An electron in a plane with charges 2 and −1 at a separation of 0.4: a lower bound from the local energy, built term by term

An electron moves in the xz plane around two fixed point charges on the z axis: A, of charge 2, at z = −0.2, and B, of charge −1, at z = 0.2. Its distances are a from A and b from B. E is the ground-state energy. In atomic units, without the constant Coulomb energy between A and B,
  H = −∇²/2 + V, with V = 1/b − 2/a.
A large variational calculation gives E ≈ −5.41523 (computed), and the continuum starts at 0. The task is to prove a lower bound without a basis set.

The configurations are |a − b| ≤ 0.4 ≤ a + b. Let c = (a² + b² − 0.16)/(2ab), the cosine of the angle between the directions to A and B. The lowest state is unique and has no nodes, so it is a function of a and b. With Δ = ∇²,
  |∇a|² = 1, |∇b|² = 1, ∇a·∇b = c, Δa = 1/a, Δb = 1/b.

The local energy of φ = exp(−S) is
  W = Hφ/φ = V + ΔS/2 − |∇S|²/2.
For any state ψ of this form, integration by parts gives ⟨ψ|H − W|ψ⟩ = ∫|∇ψ − ψ∇φ/φ|²/2 ≥ 0, so E ≥ inf W (Barta's inequality). Here S must be finite inside the region. It may have cusps, but no kink across a line, which would add a delta function to W. W is concave in the coefficients of S, so optimizing them is a convex problem with one constraint for each configuration, and only a few constraints are active. Adding a multiple of f to S changes W at the rate Δf/2 − ∇S·∇f. It can raise the best bound by at most its coefficient times the sum of these rates, weighted by the active constraints' Lagrange multipliers. Limits are for ε → 0⁺. Where W diverges, the constraint is that its leading coefficient is not negative, and the rates are those of that coefficient. The rates use the printed coefficients. Multipliers and optimized values are only computed. The multipliers add up to 1, apart from those where W diverges, and negligible ones are left out. “Proved” means that W ≥ the bound, with its denominators cleared, was verified rigorously for all configurations by Bernstein subdivision. Proved bounds are rounded down, and the gaps and their percentages come from the bounds and E as printed.

Start with S = αa + βb, for which
  W = (α − 4)/(2a) + (β + 2)/(2b) − α²/2 − β²/2 − αβc.
With β = −0.34 and α = 4.04, E ≥ −6.85 is proved, which leaves a gap of 1.4 to the computed E.
At the optimum, the active constraints are:
  (1) a = 1/ε, b = 1/ε + 0.4 (far away, on the axis, on the side of A): W → −α²/2 − αβ − β²/2, multiplier 0.61
  (2) a = 0.049, b = 0.351 (between A and B, on the side of A): multiplier 0.39
Constraint (2) lies on a = 0.2 + 0.5ℓ, b = 0.2 − 0.5ℓ for some ℓ, where
  W = −(α − β)²/2 + 5(α − 4)/(2 + 5ℓ) + 5(β + 2)/(2 − 5ℓ).

Each new term comes from a scan of simple ones, with constants sized from the variational wave function. Every candidate in turn is added, with all the coefficients roughly optimized, and one is picked by how much of the gap it closes, with a penalty for a long Δf. The other candidates shown are sampled afterwards, favouring those that gain, but leaving out any that beat it or nearly tie. Pairs of the candidates shown are tried too, though some may be skipped. A pair is kept only if it looks clearly better than those tried that include the term picked and have no tiny coefficient. The search also tries dropping a term that it added earlier, or changing any constant in it. These tries are reported only when they are adopted.

Round 1. About 55 candidates are tried for a term γf, including these:
  f = a/(0.2 + b), Δf = 1/(a(0.2 + b)) − a/(b(0.2 + b)²) − 2c/(0.2 + b)² + 2a/(0.2 + b)³.
  f = (a − b)⁵, Δf = 5(a − b)⁴/a − 5(a − b)⁴/b + 40(1 − c)(a − b)³.
  f = a/(0.5 + b), Δf = 1/(a(0.5 + b)) − a/(b(0.5 + b)²) − 2c/(0.5 + b)² + 2a/(0.5 + b)³.
  f = ln(0.3 + (a − b)²), Δf = 8(6 − 95a² + 190ab − 95b²)/(5ab(3 + 10a² − 20ab + 10b²)²).
With all the coefficients optimized again:
  f | rates at (1), (2) | weighted sum | best γ | bound
  a/(0.2 + b) | 0, 13 | 5.1 | 0.17 | −5.97
  (a − b)⁵ | 0, −1.1 | −0.43 | −0.37 | −6.73
  a/(0.5 + b) | 0, 7.9 | 3.1 | 0.38 | −5.72
  ln(0.3 + (a − b)²) | 0, 5.4 | 2.1 | 0.15 | −6.54
Keep a/(0.5 + b), so that S = αa + βb + γa/(0.5 + b).
With γ = 0.38, β = −0.22 and α = 3.6, E ≥ −5.73 is proved, which leaves a gap of 0.31.
At the optimum, the active constraints are:
  (1) a = 0.12, b = 0.42 (on the side of A): multiplier 0.94
  (2) a = 1/ε + 0.4, b = 1/ε (far away, on the axis, on the side of B): W → −α²/2 − αβ − β²/2, multiplier 0.06

Round 2. About 55 candidates are tried for a term δf, including these:
  f = ln(0.6 − a + b), Δf = −1/(a(0.6 − a + b)) + 1/(b(0.6 − a + b)) + 2(c − 1)/(0.6 − a + b)².
  f = (a − b)², Δf = 8 − 2a/b − 2b/a − 4c.
  f = ln(a + b), Δf = 4/(25ab(a + b)²).
  f = ln(0.3 + a), Δf = 1/(a(0.3 + a)) − 1/(0.3 + a)².
With all the coefficients optimized again:
  f | rates at (1), (2) | weighted sum | best δ | bound
  ln(0.6 − a + b) | −0.86, 0 | −0.81 | −0.28 | −5.50
  (a − b)² | 1.4, 0 | 1.3 | 0.15 | −5.57
  ln(a + b) | −3.6, 0 | −3.4 | −0.065 | −5.59
  ln(0.3 + a) | −2.3, 0 | −2.2 | −0.035 | −5.67
Keep ln(0.6 − a + b), so that S = αa + βb + γa/(0.5 + b) + δ ln(0.6 − a + b).
With δ = −0.284, γ = 0.365, β = 0.006 and α = 3.311, E ≥ −5.502 is proved, which leaves a gap of 0.087.
At the optimum, the active constraints are:
  (1) a = 0.133, b = 0.421 (on the side of A): multiplier 0.87
  (2) a = 1/ε, b = 1/ε + 0.4 (far away, on the axis, on the side of A): W → −α²/2 − αβ − β²/2, multiplier 0.13
  (3) a = ε, b = 0.4 + ε (at A): εW → α/2 + 5γ/9 − δ/2 − 2, multiplier 1.2
  (4) a = 0.4 + ε, b = ε (at B): εW → β/2 − 4γ/5 + 5δ/2 + 1, multiplier 0.35

Round 3. Try other constants in the term a/(0.5 + b), written as a/(k + b):
  k = 0.1: −6.454
  k = 0.2: −5.847
  k = 1: −5.484
  k = 3: −5.507
Keep k = 1, so that S = αa + βb + γa/(1 + b) + δ ln(0.6 − a + b).
With δ = −0.353, γ = 0.75, β = 0.0673 and α = 3.112, E ≥ −5.485 is proved, which leaves a gap of 0.070.
At the optimum, the active constraints are:
  (1) a = 0.214, b = 0.614 (on the axis, on the side of A): multiplier 0.71
  (2) a = 0.135, b = 0.265 (between A and B, on the side of A): multiplier 0.29
  (3) a = ε, b = 0.4 + ε (at A): εW → α/2 + 5γ/14 − δ/2 − 2, multiplier 2.3
  (4) a = 0.4 + ε, b = ε (at B): εW → β/2 − γ/5 + 5δ/2 + 1, multiplier 0.14
Constraint (1) lies on a = b − 0.4, where
  W = (β + δ + 2)/(2b) + 5γ/(2(1 + b)(5b − 2)) − γ(5b − 2)/(10b(1 + b)²) − γ/(1 + b)² + γ(5b − 2)/(5(1 + b)³) + 5(α − δ − 4)/(2(5b − 2)) − (α + β + γ/(1 + b) − 0.2γ(5b − 2)/(1 + b)²)²/2.

Round 4. About 50 candidates are tried for a term ηf, including these:
  f = a², Δf = 4. It makes ε²W → −2η² at a = 1/ε + 0.4, b = 1/ε, so η = 0.
  f = a/(a + b), Δf = −4(a − b)/(25ab(a + b)³).
  f = b/(1 + a), Δf = 1/(b(1 + a)) − b/(a(1 + a)²) − 2c/(1 + a)² + 2b/(1 + a)³.
  f = ln(0.2 + b), Δf = 5/(b(1 + 5b)²).
  f = ab/(1 + a + b), Δf = a/(b(1 + a + b)) + b/(a(1 + a + b)) + 2c/(1 + a + b) − a(3 + 2c)/(1 + a + b)² − b(3 + 2c)/(1 + a + b)² + 4ab(1 + c)/(1 + a + b)³.
  f = 1/(a + b), Δf = −1/(a(a + b)²) − 1/(b(a + b)²) + 4(1 + c)/(a + b)³.
  f = ln(0.1 + a² + b²), Δf = 144/(1 + 10a² + 10b²)².
With all the coefficients optimized again:
  f | rates at (1), (2), (3), (4) | weighted sum | best η | bound
  a/(a + b) | −1.66, −7.13, 1.25, −1.25 | −0.55 | −0.0038 | −5.482
  b/(1 + a) | −2.10, 6.93, −0.2, 0.357 | 0.11 | 0.049 | −5.480
  ln(0.2 + b) | −4.2, 12, 0, 2.5 | 0.85 | 0.0094 | −5.477
  ab/(1 + a + b) | −0.447, −0.367, 0.143, 0.143 | −0.075 | −0.12 | −5.478
  1/(a + b) | 13, −35, −3.1, −3.1 | −8.5 | −0.0024 | −5.469
  ln(0.1 + a² + b²) | −8.7, 27, 0, 0 | 1.7 | 0.0026 | −5.480
Keep 1/(a + b), so that S = αa + βb + γa/(1 + b) + δ ln(0.6 − a + b) + η/(a + b).
With η = −0.0025, δ = −0.367, γ = 0.62, β = 0.0704 and α = 3.175, E ≥ −5.471 is proved, which leaves a gap of 0.056.
At the optimum, the active constraints are:
  (1) a = 0.24, b = 0.64 (on the axis, on the side of A): multiplier 0.57
  (2) a = 0.115, b = 0.341 (on the side of A): multiplier 0.42
  (3) a = 0.006, b = 0.406 (on the axis, on the side of A): multiplier 0.01
  (4) a = 0.4 + ε, b = ε (at B): εW → β/2 − γ/5 + 5δ/2 − 25η/8 + 1, multiplier 0.28

Round 5. About 50 candidates are tried for a term ζf, including these:
  f = (a − b)²/(0.03 + (a − b)²), Δf = 48(6 − 675a² + 1350ab − 675b² + 2500a⁴ − 10000a³b + 15000a²b² − 10000ab³ + 2500b⁴)/(ab(3 + 100a² − 200ab + 100b²)³).
  f = b²/(0.2 + b), Δf = 4/(0.2 + b) − 5b/(0.2 + b)² + 2b²/(0.2 + b)³.
  f = a/(a + b).
  f = a/(0.2 + b).
  f = ln(0.3 + (a − b)²).
  f = ln(0.5 + ab), Δf = −4(2 − 25a² − 25b²)/(25ab(1 + 2ab)²).
  f = ln(0.5 + a² + b²), Δf = 464/(25(1 + 2a² + 2b²)²).
With all the coefficients optimized again:
  f | rates at (1), (2), (3), (4) | weighted sum | best ζ | bound
  (a − b)²/(0.03 + (a − b)²) | −0.87, −12, −55, −0.33 | −6.2 | −0.00055 | −5.465
  b²/(0.2 + b) | −2.57, 3.24, −2.03, 0 | −0.12 | −0.053 | −5.466
  a/(a + b) | −1.5, −3.2, 180, −1.3 | −0.76 | −0.0030 | −5.468
  a/(0.2 + b) | −1.8, 0.88, 130, −5 | −0.76 | −0.0082 | −5.465
  ln(0.3 + (a − b)²) | −2.3, 9.9, −140, −0.87 | 1.2 | 0.020 | −5.450
  ln(0.5 + ab) | −1.9, −0.092, 66, 0.4 | −0.35 | −0.023 | −5.463
  ln(0.5 + a² + b²) | −4.0, 6.5, 0.65, 0 | 0.46 | 0.019 | −5.464
Keep ln(0.3 + (a − b)²), so that S = αa + βb + γa/(1 + b) + δ ln(0.6 − a + b) + η/(a + b) + ζ ln(0.3 + (a − b)²).
With ζ = 0.02, η = −0.003, δ = −0.35, γ = 0.6, β = 0.01 and α = 3.239, E ≥ −5.451 is proved, which leaves a gap of 0.036.

In all, S = 3.239a + 0.01b + 0.6a/(1 + b) − 0.35 ln(0.6 − a + b) − 0.003/(a + b) + 0.02 ln(0.3 + (a − b)²)
gives E ≥ −5.451. The gap is 2.5% of the first one, and 0.66% of the binding energy. Optimized, all the terms give −5.450, and leaving out one that was added earlier would give:
  without a/(1 + b): −5.84
  without ln(0.6 − a + b): −5.558
  without 1/(a + b): −5.476